An SU(N) antiferromagnet on a graph of seven sites and ten bonds

Each site has one of N colours A, B, …, and Pᵢⱼ swaps two sites. Enclose the lowest eigenvalue E₀ of
  (a) H = P₁₂ + 3P₁₃ + P₁₄ + 3P₂₅ + 4P₃₄ + 4P₃₅ + 3P₄₅ + 4P₄₆ + 3P₅₆ + P₅₇, with N = 3
  (b) H = 3P₁₂ + 3P₁₃ + 2P₁₄ + 3P₂₅ + 2P₃₄ + 3P₃₅ + P₄₅ + 2P₄₆ + P₅₆ + 3P₅₇, with N = 3
  (c) H = 3P₁₂ + 4P₁₃ + P₁₄ + 3P₂₅ + P₃₄ + P₃₅ + P₄₅ + 3P₄₆ + P₅₆ + 3P₅₇, with N = 4
  (d) H = 4P₁₂ + 3P₁₃ + P₁₄ + P₂₅ + 3P₃₄ + 4P₃₅ + 3P₄₅ + 3P₄₆ + 3P₅₆ + P₅₇, with N = 3

Bounds are rounded outwards (lower ones down, upper ones up). Percentages come from the rounded numbers as printed.

(a) Each swap is ±1, so E₀ ≥ −27. A group of sites is classified by Young diagrams of at most N rows, written by their row lengths. The sum of the swaps of a new site with the group equals the content of the new box, its column minus its row (Jucys and Murphy). Too few colours forbid the lowest contents. The swaps of two new sites with a group add up to their two contents minus their own swap, which must be 1 if their boxes share a row and −1 if they share a column. Split H into the left sides of
  P₁₂ + P₁₃ + P₂₅ + P₃₅ ≥ −2: adding 1 and 5 to {2, 3} gives at least 1 − 2 − 1 from (1, 1), −1 + 0 − 1 from (2)
  2(P₃₄ + P₃₅ + P₄₆ + P₅₆) ≥ −4: adding 3 and 6 to {4, 5} gives at least 1 − 2 − 1 from (1, 1), −1 + 0 − 1 from (2)
  P₃₄ + P₄₅ + P₄₆ ≥ −2: site 4's box has content at least 1 − N = −2
  P₁₄ + P₃₄ + P₄₅ + P₄₆ ≥ −2: site 4's box has content at least −2
  P₂₅ + P₃₅ + P₄₅ + P₅₆ + P₅₇ ≥ −2: site 5's box has content at least −2
  2P₁₃ + P₂₅ ≥ −3
The shared terms add up: 2 + 1 = 3 for P₁₃, P₅₆; 1 + 1 + 1 = 3 for P₂₅, P₄₅; 1 + 2 + 1 = 4 for P₃₅; 2 + 1 + 1 = 4 for P₃₄, P₄₆. So E₀ ≥ −15.

For an upper bound, take the antisymmetric states of colours ABC on sites 1, 2 and 3; ABC on sites 4, 5 and 6; A on site 7. A swap is −1 within a group, and between groups its mean is the chance that the two colours agree. So ⟨H⟩ = −1 + 3·(−1) + 1/3 + 3·(1/3) + 4·(1/3) + 4·(1/3) + 3·(−1) + 4·(−1) + 3·(−1) + 1/3 = −29/3 ≤ −9.6666.

Hence −15 ≤ E₀ ≤ −9.6666, a gap of 29% of the trial energy's depth below the spectrum's mean (at 9). Numerically (uncertified) E₀ ≈ −13.1557, so the upper bound has 65% of the slack.

(b) Each swap is ±1, so E₀ ≥ −23. Split H into the left sides of
  (5/2)(P₁₂ + P₁₃ + P₂₅ + P₃₅) ≥ −5: adding 1 and 5 to {2, 3} gives at least 1 − 2 − 1 from (1, 1), −1 + 0 − 1 from (2)
  (1/2)(P₁₂ + P₁₃ + P₁₄) ≥ −1: site 1's box has content at least −2
  (1/2)(P₃₄ + P₃₅ + P₄₆ + P₅₆) ≥ −1: adding 3 and 6 to {4, 5} gives at least 1 − 2 − 1 from (1, 1), −1 + 0 − 1 from (2)
  (1/2)(P₁₄ + P₃₄ + P₄₆) ≥ −1: site 4's box has content at least −2
  P₁₄ + P₃₄ + P₄₅ + P₄₆ ≥ −2: site 4's box has content at least −2
  (1/2)(P₂₅ + P₅₆ + P₅₇) ≥ −1: site 5's box has content at least −2
  (5/2)P₅₇ ≥ −5/2
Here 5/2 + 1/2 = 3 for P₅₇, P₁₂, P₁₃, P₂₅, P₃₅; 1/2 + 1/2 + 1 = 2 for P₁₄, P₃₄, P₄₆; 1/2 + 1/2 = 1 for P₅₆. So E₀ ≥ −27/2 = −13.5.

For an upper bound, take the antisymmetric states of colours ABC on sites 1, 3 and 4; ABC on sites 2, 5 and 7; A on site 6. So ⟨H⟩ = 3·(1/3) + 3·(−1) + 2·(−1) + 3·(−1) + 2·(−1) + 3·(1/3) + 1/3 + 2·(1/3) + 1/3 + 3·(−1) = −29/3 ≤ −9.6666.

Hence −13.5 ≤ E₀ ≤ −9.6666, a gap of 22% of the trial energy's depth below the spectrum's mean (at 23/3). Numerically E₀ ≈ −12.1080, so the upper bound has 64% of the slack.

(c) Each swap is ±1, so E₀ ≥ −21. Split H into the left sides of
  P₁₄ + P₃₄ + P₄₅ + P₄₆ ≥ −3: site 4's box has content at least −3
  P₂₅ + P₃₅ + P₅₆ + P₅₇ ≥ −3: site 5's box has content at least −3
  3P₁₂ + 4P₁₃ + 2P₂₅ + 2P₄₆ + 2P₅₇ ≥ −13
Here 2 + 1 = 3 for P₂₅, P₄₆, P₅₇. So E₀ ≥ −19.

For an upper bound, take the antisymmetric states of colours ABC on sites 1, 2 and 3; ABCD on sites 4, 5, 6 and 7. So ⟨H⟩ = 3·(−1) + 4·(−1) + 1/4 + 3·(1/4) + 1/4 + 1/4 − 1 + 3·(−1) − 1 + 3·(−1) = −27/2 = −13.5.

Hence −19 ≤ E₀ ≤ −13.5, a gap of 29% of the trial energy's depth below the spectrum's mean (at 21/4).

(d) Each swap is ±1, so E₀ ≥ −26. Split H into the left sides of
  P₁₂ + P₁₃ + P₁₄ + P₂₅ + P₃₅ + P₄₅ ≥ −3: adding 1 and 5 to {2, 3, 4} gives at least 1 + 2 − 1 from (1, 1, 1), 0 − 2 − 1 from (2, 1), −1 + 0 − 1 from (3)
  2(P₃₄ + P₃₅ + P₄₆ + P₅₆) ≥ −4: adding 3 and 6 to {4, 5} gives at least 1 − 2 − 1 from (1, 1), −1 + 0 − 1 from (2)
  P₃₄ + P₄₅ + P₄₆ ≥ −2: site 4's box has content at least −2
  P₃₅ + P₄₅ + P₅₆ + P₅₇ ≥ −2: site 5's box has content at least −2
  3P₁₂ + 2P₁₃ ≥ −5
Here 3 + 1 = 4 for P₁₂; 2 + 1 = 3 for P₁₃, P₃₄, P₄₆, P₅₆; 1 + 2 + 1 = 4 for P₃₅; 1 + 1 + 1 = 3 for P₄₅. So E₀ ≥ −16.

For an upper bound, take the antisymmetric states of colours ABC on sites 1, 2 and 3; ABC on sites 4, 5 and 6; A on site 7. So ⟨H⟩ = 4·(−1) + 3·(−1) + 1/3 + 1/3 + 3·(1/3) + 4·(1/3) + 3·(−1) + 3·(−1) + 3·(−1) + 1/3 = −38/3 ≤ −12.6666.

Hence −16 ≤ E₀ ≤ −12.6666, a gap of 16% of the trial energy's depth below the spectrum's mean (at 26/3). Numerically E₀ ≈ −14.3321, so the lower bound has 50% of the slack.